The 2pσ level of ClC²²⁺ at R = 0.6 bohr

An electron in ℝ³ has H = −½Δ − 17/r_A − 6/r_B in atomic units, with A and B fixed 0.6 apart. In ξ = (r_A+r_B)/0.6 and η = (r_B−r_A)/0.6, 2pσ has axial angular momentum m = 0, no node in ξ and one node in η. We enclose the 2pσ eigenvalue E.

Bounds are rounded outwards (lower ones down, upper ones up). Gaps and percentages come from the printed numbers, unless stated otherwise.

At R = 0 the level is the 2p state of charge 23, at −529/8. 1sσ and 2pσ never cross, so at large R they end at −289/2 (n = 1 on A) and −289/8 (n = 2 on A), 2pσ with parabolic numbers n₁ = 0, n₂ = 1. The multipole series −289/8 − 6/R − 18/(17R²) − 36/(289R³) estimates −49.6, without proof.

With E = −(50/9)p², 2r_Ar_B(H−E) splits into
X = −∂(ξ²−1)∂ + p²(ξ²−1) − 13.8ξ on ξ > 1 and Y = −∂(1−η²)∂ + p²(1−η²) − 6.6η on |η| < 1.
Let α be X's lowest eigenvalue, and β Y's second. Both grow with p, and they cancel at the p of 2pσ. So any p and λ with α ≥ λ ≥ −β prove E ≥ −(50/9)p², and the reverse inequalities prove the reverse.

For a lower bound take p = 3.07 and λ = −9.05, and put ν = 13.8/2p = 690/307 and x = 6.14(ξ−1). Expand in Laguerre functions, f = e^(−x/2) Σ cₖLₖ(x). X is the diagonal 12.28(k+1/2) − ν(ν−1) − 13.8, plus D†D with D = x d/dx + x/2 − 383/307. D†D is a sum of squares that link neighbouring k. Dropping the squares that reach k ≥ 2 can only lower X + 9.05. It leaves a diagonal tail ≥ 23.1 and this form, exact in the proof and rounded here:
−1.414c₀² + 10.87c₁² + (1.248c₀ + c₁)².
Gaussian elimination, here and below on the exact form, gives the pivots 0.142 (c₀), 0.940 (c₁). Each negative one counts an eigenvalue under λ, and with no negative pivot, α ≥ −9.05.

On series Σ (2l+1)uₗPₗ(η) of Legendre polynomials, Y − 9.05 has the form Σ [(2l+1)(l²+l−15.65)uₗ² + 6.6(l+1)(uₗ−uₗ₊₁)² + 9.4249(l+1)(l+2)(uₗ−uₗ₊₂)²/(2l+3)]. Dropping the squares that reach l ≥ 7 leaves a tail ≥ 40.35 and this symmetric 7×7 band matrix:
l | diagonal | to l+1 | to l+2 | pivot
0 | −2.767 | −6.6 | −6.283 | −2.77
1 | −9.840 | −13.2 | −11.31 | 5.90
2 | 7.190 | −19.8 | −16.16 | 20.9
3 | 52.90 | −26.4 | −20.94 | 18.4
4 | 140.4 | −33 | −25.70 | 45.2
5 | 251.4 | −39.6 | – | 95.0
6 | 407.9 | – | – | 320
With one negative pivot, β ≥ 9.05 and E ≥ −(50/9)(3.07)² ≥ −52.37.

For an upper bound keep every square, but set the coefficients with k ≥ 2 or l ≥ 7 to zero, which can only raise α and β. At p = 3.05, λ = −9.05 and ν = 138/61, X + 9.05 gives
−1.506c₀² + 10.69c₁² + (1.262c₀ + c₁)² + (0.2623c₁)²,
which is about −1.7 at (c₀, c₁) = (7, −1), so α < −9.05. Y − 9.05 gives Σ [(2l+1)(l²+l−15.65)uₗ² + 6.6(l+1)(uₗ−uₗ₊₁)² + 9.3025(l+1)(l+2)(uₗ−uₗ₊₂)²/(2l+3)]:
l | diagonal | to l+1 | to l+2 | pivot
0 | −2.848 | −6.6 | −6.202 | −2.85
1 | −9.987 | −13.2 | −11.16 | 5.31
2 | 6.899 | −19.8 | −15.95 | 20.1
3 | 52.49 | −26.4 | −20.67 | 14.1
4 | 139.9 | −33 | −25.37 | 12.9
5 | 281.2 | −39.6 | – | −406
6 | 488.4 | – | – | 559
With 2 negative pivots, β < 9.05 and E < −51.68.

Keeping N Laguerre and L Legendre terms, and tuning p, gives these bounds on E. The spreads are the distances between the two bounds on α, and on β, at the true p.
N | L | α spread | β spread | lower | upper | gap/(−E) | time
0 | 0 | – | – | −461 | none | – | 5 ms
2 | 3 | 0.0007 | 4 | −112 | −48 | 123% | 8 ms
2 | 5 | 0.0007 | 0.7 | −55.4 | −51.8 | 6.9% | 7 ms
2 | 7 | 0.0007 | 0.009 | −52.141 | −52.093 | 0.092% | 7 ms
2 | 9 | 0.0007 | 3×10⁻⁵ | −52.0999 | −52.0961 | 0.0073% | 7 ms
3 | 9 | 2×10⁻⁶ | 3×10⁻⁵ | −52.09684 | −52.09667 | 0.00033% | 7 ms
3 | 11 | 2×10⁻⁶ | 3×10⁻⁸ | −52.096695 | −52.096684 | 2.1×10⁻⁵% | 8 ms
4 | 11 | 3×10⁻⁸ | 3×10⁻⁸ | −52.09668635 | −52.09668604 | 6.0×10⁻⁷% | 8 ms
The first row, with no squares, solves 2p + 6.9/p − 47.61/p² = 18.4. With long cuts but one whole group of squares omitted, the bound is −184 without p²(1−η²) (253% too low), −164 without 6.6(1−η) (215% too low) and −58.2 without D†D (12% too low). The estimate −49.6 was 4.8% too high.

Uncertified, the eigenfunctions of X and Y for 2pσ have ⟨ξ⟩ = 1.201, ⟨ξ²⟩ = 1.482, ⟨η⟩ = −0.078 and ⟨η²⟩ = 0.358. So ⟨1/r_A⟩ = (10/3)(1.201 − 0.078)/(1.482 − 0.358) = 3.33, ⟨1/r_B⟩ = (10/3)(1.201 + 0.078)/(1.482 − 0.358) = 3.79. Their unrounded values give ⟨−½Δ⟩ = 27.3 and, by the virial theorem, dE/dR = 41.

Changing B's charge at R = 0.6, cuts that reach a gap of 0.01% before rounding give:
Z_B | p | N | L | E
0 | 2.6 | 2 | 9 | [−36.126, −36.124]
1.5 | 2.7 | 2 | 9 | [−39.557, −39.555]
3 | 2.8 | 2 | 9 | [−43.194, −43.192]
4.5 | 2.9 | 2 | 9 | [−47.208, −47.205]
6 | 3.1 | 3 | 8 | [−52.100, −52.096]
7.5 | 3.3 | 2 | 8 | [−59.234, −59.229]
9 | 3.5 | 2 | 8 | [−70.003, −70.000]